Lowest energy at 10 flux quanta per cell in a square lattice with plane group p4

A spinless charge in the infinite plane has H = (−i∇ − A)² + V, with

V = −0.2 C₁ − 0.1 C₂ − 0.05 C₃
C₁ = cos x + cos y
C₂ = cos 2x + cos 2y
C₃ = cos(2x + y) + cos(x − 2y)

Lengths are in units of a/2π and energies of (2πħ/a)²/2m, for a square of side a. Reciprocal vectors G = (h, j) have integer entries, and |G|² = h² + j². The field B = curl A is uniform, and B times the cell's area is 2π × 10. Bound the bottom E₀ of the spectrum.

Bounds are rounded outwards (lower ones down, upper ones up) unless marked ≈, and the factors exp(−X/2) and √(1 − exp(−X)) below are rounded up. Percentages come from the printed numbers.

The cell's area is 4π², so B ≈ 1.5915494, and without V the Landau levels are (2n + 1)B. Term by term, V ≥ v = −(0.2×2 + 0.1×2 + 0.05×2) = −0.7. Hence E₀ ≥ B + v ≥ 0.891. By the diamagnetic inequality, E₀ is also at least its value with no field, which plane waves put above −0.047. To mix the two, let K = (−i∇ − A)² ≥ B and write H = 0.9K + (0.1K + V). The bracket is at least the bottom of −0.1∇² + V, which plane waves put above −0.338. So E₀ ≥ 0.9B − 0.338 ≥ 1.094, better than either.

Let P project on the lowest Landau level. It turns a wave exp(iG·r) into exp(−X/2) times a unitary, with X = |G|²/2B. These are the waves of V and V²:

wave | G² | sum of coefficients' sizes ≤ | X | exp(−X/2) ≤
C₁ | 1 | 2 | 0.314 | 0.855
C₂ | 4 | 2 | 1.257 | 0.534
C₃ | 5 | 2 | 1.571 | 0.456
C₄ = cos x cos y | 2 | 1 | 0.628 | 0.731
C₅ = cos(2x − y) + cos(x + 2y) | 5 | 2 | 1.571 | 0.456
C₆ = cos 2x cos 2y | 8 | 1 | 2.513 | 0.285
C₇ = cos 3x + cos 3y | 9 | 2 | 2.827 | 0.244
C₈ = cos(3x + y) + cos(x − 3y) | 10 | 2 | 3.142 | 0.208
C₉ = cos(3x − y) + cos(x + 3y) | 10 | 2 | 3.142 | 0.208
C₁₀ = cos(3x − 2y) + cos(2x + 3y) | 13 | 2 | 4.084 | 0.130
C₁₁ = cos 4x + cos 4y | 16 | 2 | 5.0265 | 0.082
C₁₂ = cos(4x + y) + cos(x − 4y) | 17 | 2 | 5.34 | 0.070
C₁₃ = cos(4x + 2y) + cos(2x − 4y) | 20 | 2 | 6.28 | 0.044

So ‖PVP‖ ≤ 0.4×0.855 + 0.2×0.534 + 0.1×0.456 = 0.4944. Each wave leaks out of the level with amplitude √(1 − exp(−X)), so the squared coupling to higher levels is at most (0.4×0.52 + 0.2×0.846 + 0.1×0.891)² ≤ 0.218. It's also at most ‖PV²P‖, and
V² = 0.0525 + 0.025 C₁ + 0.03 C₂ + 0.02 C₃ + 0.1 C₄ + 0.025 C₅ + 0.04 C₆ + 0.02 C₇ + 0.01 C₈ + 0.0025 C₉ + 0.005 C₁₀ + 0.005 C₁₁ + 0.005 C₁₂ + 0.00125 C₁₃
makes that at most 0.0525 + 0.05×0.855 + 0.06×0.534 + 0.04×0.456 + 0.1×0.731 + 0.05×0.456 + 0.04×0.285 + 0.04×0.244 + 0.02×0.208 + 0.005×0.208 + 0.01×0.13 + 0.01×0.082 + 0.01×0.07 + 0.0025×0.044 ≤ 0.271. The two blocks of H are at least B − 0.4944 ≥ 1.0971 and 3B + v ≥ 4.0746. The 2×2 matrix with that diagonal and squared coupling 0.218 gives E₀ ≥ 1.025, which is no improvement. From above, the level's Gaussian state damps each wave by exp(−X). Centred at (0, 0)π, where C₁ ≈ 2.00, C₂ ≈ 2.00 and C₃ ≈ 2.00, it gives E₀ ≤ 1.222.

The unitaries for (1, 0) and (0, 1) commute up to exp(±2πi × 1/10), so they reduce to 10×10 clock and shift matrices, times phases exp(iθ₁) and exp(iθ₂). Now let P keep N levels. At each θ, Ritz's method gives an upper bound. Any E < (2N + 1)B + v is a lower one if no eigenvalue falls below it on subtracting [PV²P − (PVP)²]/[(2N + 1)B + v − E] (Schur). The best state's energy is stationary in θ, so a grid of half-spacing δ misses it by at most ½Σ|V(G)|(|h| + |j|)²δ² ≈ 1.05δ², an allowance that the lower bounds include.

N | (2N + 1)B + v | E₀ ≥ | E₀ ≤ | width/(B − E₀) | allowance for θ | time
1 | 4.07 | 1.203 | 1.221 | 4.7% | 0.00032 | 0.3 s
2 | 7.26 | 1.2073 | 1.2094 | 0.55% | 3.6×10⁻⁵ | 2.5 s
4 | 13.62 | 1.20767 | 1.20779 | 0.031% | 3.6×10⁻⁵ | 5.6 s
8 | 26.36 | 1.207683 | 1.207719 | 0.0094% | 3.6×10⁻⁵ | 22 s

So 1.207683 ≤ E₀ ≤ 1.207719, and the lattice lowers the energy by between 0.383830 and 0.383867. The lowest level's upper bound alone finds 97% of the proved 0.383830. At other fields:

flux quanta | B | E₀ | B − E₀
0 | 0 | [−0.047, −0.046] | [0.046, 0.047]
5 | 0.7958 | [0.525, 0.528] | [0.267, 0.271]
10 | 1.5915494 | [1.207683, 1.207719] | [0.383830, 0.383867]
20 | 3.1831 | [2.684, 2.685] | [0.498, 0.500]